Uncertainty principles compared for a Coulomb-plus-linear potential in three dimensions

(a) A particle in three dimensions has H = −∇² + V with V = r − 4/r (ħ²/2m = 1). E₀ is its lowest energy with angular momentum ℓ = 1. Find which inequalities for the kinetic energy T bound E₀, and how well.
(b) As in (a), with V = 9r − 4/r.

Bounds are rounded outwards (lower ones down, upper ones up). Gaps and percentages come from the rounded numbers as printed.

(a) Writing ψ = rYf(r), with Y a spherical harmonic, makes f a radial function in 5 dimensions, with ∇²f = f″ + 4f′/r and weight r⁴.

The radial field r^q has divergence (q + 4)r^(q − 1), so Cauchy–Schwarz gives 4T⟨r^(2q)⟩ ≥ (q + 4)²⟨r^(q − 1)⟩². The power means ⟨r^k⟩^(1/k) grow with k.

Hardy, q = −1. T ≥ (9/4)⟨1/r²⟩, so H ≥ U = r − 4/r + 9/(4r²), and
  r²(U + 4/5) = r³ + 4r²/5 − 4r + 9/4 = (r − 1)²(r + 1) + (9/5)(r − 5/6)² ≥ 0
gives E₀ ≥ −4/5 = −0.8.

Coulomb, q = 0. With s = 1/⟨1/r⟩, T ≥ 4/s², while ⟨r⟩ ≥ s and ⟨1/r⟩ = 1/s. So ⟨H⟩ ≥ F = s − 4/s + 4/s², and
  s²(F − 29/50) = s³ − 29s²/50 − 4s + 4 = (s − 4/3)²(s + 1/6) + (48/25)(s − 25/18)² ≥ 0
gives E₀ ≥ 29/50 = 0.58.

Heisenberg, q = 1. With s = √⟨r²⟩, T ≥ 25/(4s²). But ⟨r⟩ ≤ s and ⟨1/r⟩ ≥ 1/s point the wrong way for r and −4/r, so the minimum of s − 4/s + 25/(4s²), about 1.505, is not shown to be a bound. Numerically it lies above E₀.

Sharing T. A share α holds off the attraction, as αT − 4⟨1/r⟩ ≥ −1/α by q = 0, and the rest uses q = 1/2, with s = ⟨r⟩ and T ≥ 81/(16s²). The best share is near 0.67. For α = 2/3 the rest is at least F = s + 27/(16s²), and
  s²(F − 9/4) = s³ − 9s²/4 + 27/16 = (s − 3/2)²(s + 3/4) ≥ 0
gives E₀ ≥ −3/2 + 9/4 = 3/4 = 0.75.

Upper bound. The mean energy of any trial state is at least E₀. Take f = φ = r^(2/5) e^(−9r/5), so that f′/φ = 2/(5r) − 9/5. Averaging over the normalized φ², ⟨rⁿ⁺¹⟩/⟨rⁿ⟩ = (5n + 29)/18, so ⟨1/r²⟩ = 27/38, ⟨1/r⟩ = 3/4 and ⟨r⟩ = 29/18. Then
  kinetic = ⟨81/25 − 36/(25r) + 4/(25r²)⟩ = 81/25 − 27/25 + 54/475 = 216/95
  potential = ⟨r − 4/r⟩ = 29/18 − 3 = −25/18
and E₀ ≤ 216/95 − 25/18 = 1513/1710 < 0.885.

A more flexible state does better. Take f = (1 + 2r)φ with φ = e^(−2r), so that f′/φ = −4r. Averaging over the normalized φ², ⟨rⁿ⁺¹⟩/⟨rⁿ⟩ = (n + 5)/4, so ⟨1/r⟩ = 1, ⟨r⟩ = 5/4, ⟨r²⟩ = 15/8 and ⟨r³⟩ = 105/32. Then
  norm = ⟨4r² + 4r + 1⟩ = 15/2 + 5 + 1 = 27/2
  kinetic = ⟨16r²⟩ = 30
  potential = ⟨4r³ + 4r² − 15r − 16 − 4/r⟩ = 105/8 + 15/2 − 75/4 − 16 − 4 = −145/8
and E₀ ≤ (30 − 145/8)/(27/2) = 95/108 < 0.880.

So 0.750 ≤ E₀ ≤ 0.880, a gap of 5.7% of the kinetic energy (2.30). Numerically (uncertified) E₀ ≈ 0.8744. On the same scale the lower bounds −0.800, 0.580 and 0.750 miss it by 73%, 13% and 5.4%, and the upper bounds 0.885 and 0.880 by 0.46% and 0.24%.

(b) Hardy, q = −1. T ≥ (9/4)⟨1/r²⟩, so H ≥ U = 9r − 4/r + 9/(4r²), and
  r²(U − 199/40) = 9r³ − 199r²/40 − 4r + 9/4 = (r − 3/5)²(9r + 37/60) + (125/24)(r − 78/125)² ≥ 0
gives E₀ ≥ 199/40 > 4.97.

Coulomb, q = 0. With s = 1/⟨1/r⟩, T ≥ 4/s², while ⟨r⟩ ≥ s and ⟨1/r⟩ = 1/s. So ⟨H⟩ ≥ F = 9s − 4/s + 4/s², and
  s²(F − 211/25) = 9s³ − 211s²/25 − 4s + 4 = (s − 4/5)²(9s + 4) + (49/25)(s − 6/7)² ≥ 0
gives E₀ ≥ 211/25 = 8.44.

Heisenberg, q = 1. With s = √⟨r²⟩, T ≥ 25/(4s²). But ⟨r⟩ ≤ s and ⟨1/r⟩ ≥ 1/s point the wrong way for 9r and −4/r, so the minimum of 9s − 4/s + 25/(4s²), about 11.25, is not shown to be a bound. Numerically it lies above E₀.

Sharing T. A share α holds off the attraction, as αT − 4⟨1/r⟩ ≥ −1/α by q = 0, and the rest uses q = 1/2, with s = ⟨r⟩ and T ≥ 81/(16s²). The best share is near 0.39. For α = 2/5 the rest is at least F = 9s + 243/(80s²), and
  s²(F − 189/16) = 9s³ − 189s²/16 + 243/80 = (s − 7/8)²(9s + 63/16) + 117/5120 ≥ 0
gives E₀ ≥ −5/2 + 189/16 = 149/16 > 9.31.

Upper bound. The state f = e^(−a²r²/2) has ⟨rⁿ⁺²⟩/⟨rⁿ⟩ = (n + 5)/(2a²) and ⟨r⟩ = 8/(3√π·a), and kinetic energy 5a²/2. So ⟨H⟩ = 5a²/2 + 24/(√π·a) − 16a/(3√π), which has a minimum near a = 1.63, and a = 5/3 gives E₀ ≤ 125/18 + 72/(5√π) − 80/(9√π) < 10.06.

A more flexible state does better. Take f = (1 + 9r)φ with φ = e^(−15r/4), so that f′/φ = 21/4 − 135r/4. Averaging over the normalized φ², ⟨rⁿ⁺¹⟩/⟨rⁿ⟩ = 2(n + 5)/15, so ⟨1/r⟩ = 15/8, ⟨r⟩ = 2/3, ⟨r²⟩ = 8/15 and ⟨r³⟩ = 112/225. Then
  norm = ⟨81r² + 18r + 1⟩ = 216/5 + 12 + 1 = 281/5
  kinetic = ⟨18225r²/16 − 2835r/8 + 441/16⟩ = 1215/2 − 945/4 + 441/16 = 6381/16
  potential = ⟨729r³ + 162r² − 315r − 72 − 4/r⟩ = 9072/25 + 432/5 − 210 − 72 − 15/2 = 7989/50
and E₀ ≤ (6381/16 + 7989/50)/(281/5) < 9.94.

So 9.31 ≤ E₀ ≤ 9.94, a gap of 9.4% of the kinetic energy (6.69). Numerically (uncertified) E₀ ≈ 9.888. On the same scale the lower bounds 4.97, 8.44 and 9.31 miss it by 74%, 22% and 8.6%, and the upper bounds 10.06 and 9.94 by 2.6% and 0.78%.